Delsarte–Yudin and Cohn–Woo three-point bounds for 48 axes on ℝP⁹ with the long-range repulsion −r^(3/2)

N = 48 undirected axes in ℝ¹⁰ act as classical particles. Two at an angle θ have the distance r = sin θ. The energy E sums −r^(3/2) over all 1128 pairs, and E₀ is its minimum.

Bounds are rounded outwards (lower ones down, upper ones up). The percentages that pairs and triples leave or close come from the printed bounds.

With t = cos²θ, a pair has f(t) = −(1 − t)^(3/4). The zonal polynomials of ℝP⁹ are P₁ = (10t − 1)/9, P₂ = (56t² − 24t + 1)/33, P₃ = (1344t³ − 1120t² + 210t − 5)/429, P₄ = (8448t⁴ − 10752t³ + 4032t² − 448t + 7)/1287, … By the addition theorem, each structure factor S_k = 1 + (1/24) Σ_pairs P_k(t) is a sum of squares. For h = Σ c_k P_k,
E = 1152 c₀ − 24 h(1) + Σ_pairs (f − h) + 24 Σ_(k≥1) c_k S_k,
so E₀ ≥ 1152 c₀ − 24 h(1) if h ≤ f and c₁, c₂, … ≥ 0.

Where should h touch f? The uniform moments are ⟨t^j⟩ = 1/10, 1/40, … If S₁ to S_m vanished, a particle's 47 partners would have Σ t^j = 48⟨t^j⟩ − 1 = 19/5, 1/5, … up to j = m. Rule m, the Gauss or Radau quadrature for these sums, puts w partners at each root t of a polynomial. As f's derivatives are nonnegative, its Hermite interpolant there is an h ≤ f. Each has c_k ≥ 0, and proves E₀ ≥ 24 Σ w f. The last column is the rule's own 1 + Σ w P_(m+1)(t), which no real configuration can make negative. All entries are calculated from the unrounded t and w.
m | polynomial | t (w) | f(t) | lower bound | S_(m+1)
1 | 235t − 19 | 0.081 (47) | −0.9387 | −1058.885 | 0.18
At m = 2 the rule needs w = −25 at t = 0. Rule 1 has S₃ = 1.6, S₄ = 0.70, S₅ = 1.1, S₆ = 0.98, S₇ = 0.98, and nothing negative up to k = 12, so by duality those degrees add nothing.

The tangent at t = 0.08 is, to 6 decimals,
h = −0.939379 + 0.765798(t − 0.08)
= −1.000643 + 0.765798t
= −0.924063 + 0.689218 P₁.
Here f − h = (t − 0.08)² f⁽²⁾(ξ)/2 ≥ 0, h(1) = −0.234845 and E₀ ≥ −1058.89.

Rule 1 needs equiangular axes with Σ_z (x·z)(z·y) = (24/5) x·y. Among the 46 triangles on a pair, positive minus negative products of cosines would number (14/5)/√t = 9.8473, so 27.924 would be positive, which isn't an integer. About one particle, each of its partners would see others at azimuthal cosines 0.221 (×27.924), −0.397 (×18.076), so (from the unrounded values) their structure factors on S⁸ would start 0, 0, 0.23, 0.17, 1.76, 1.53.

For three distinct particles x, y, z let u = x·y, v = x·z, p = y·z − uv and q = (1 − u²)(1 − v²). The zonal polynomials of the azimuths about x become Q₀ = 1, Q₁ = p, Q₂ = (9p² − q)/8, Q₃ = (11p³ − 3pq)/8, Q₄ = (143p⁴ − 66p²q + 3q²)/80, Q₅ = (39p⁵ − 26p³q + 3pq²)/16, … Averaged over triples, for i, j of the parity of k, M_k[i, j] = 46⟨u^i v^j Q_k⟩ + ⟨u^(i+j) (1 − u²)^k⟩ is positive semidefinite, by the same addition theorem, and the Gram determinant requires q ≥ p². A semidefinite program adds this up to total degree D, and interval arithmetic verifies its bound (D = 20 lost precision and is left out).
D | moments | nearest shells t (w) with w > 0.06, uncertified | lower bound | seconds
8 | 14 | 0.08 (47) | no gain | 0.2
12 | 33 | 0.08 (47) | no gain | 0.5
16 | 63 | 0.08 (47) | no gain | 1.4

The best of 1000 numerical descents has, numerically, 21 kinds of site, with t from 1×10⁻⁶ to 0.184. Its verified energy gives −1058.885 ≤ E₀ ≤ −1058.750. Random positions average −1040.21, so the correlation energy (the amount that the upper bound saves) is 18.54. Pairs alone leave 0.73% of the correlation energy. Triples close 0% of that at D = 8, 0% at D = 12 and 0% at D = 16, leaving 0.73%.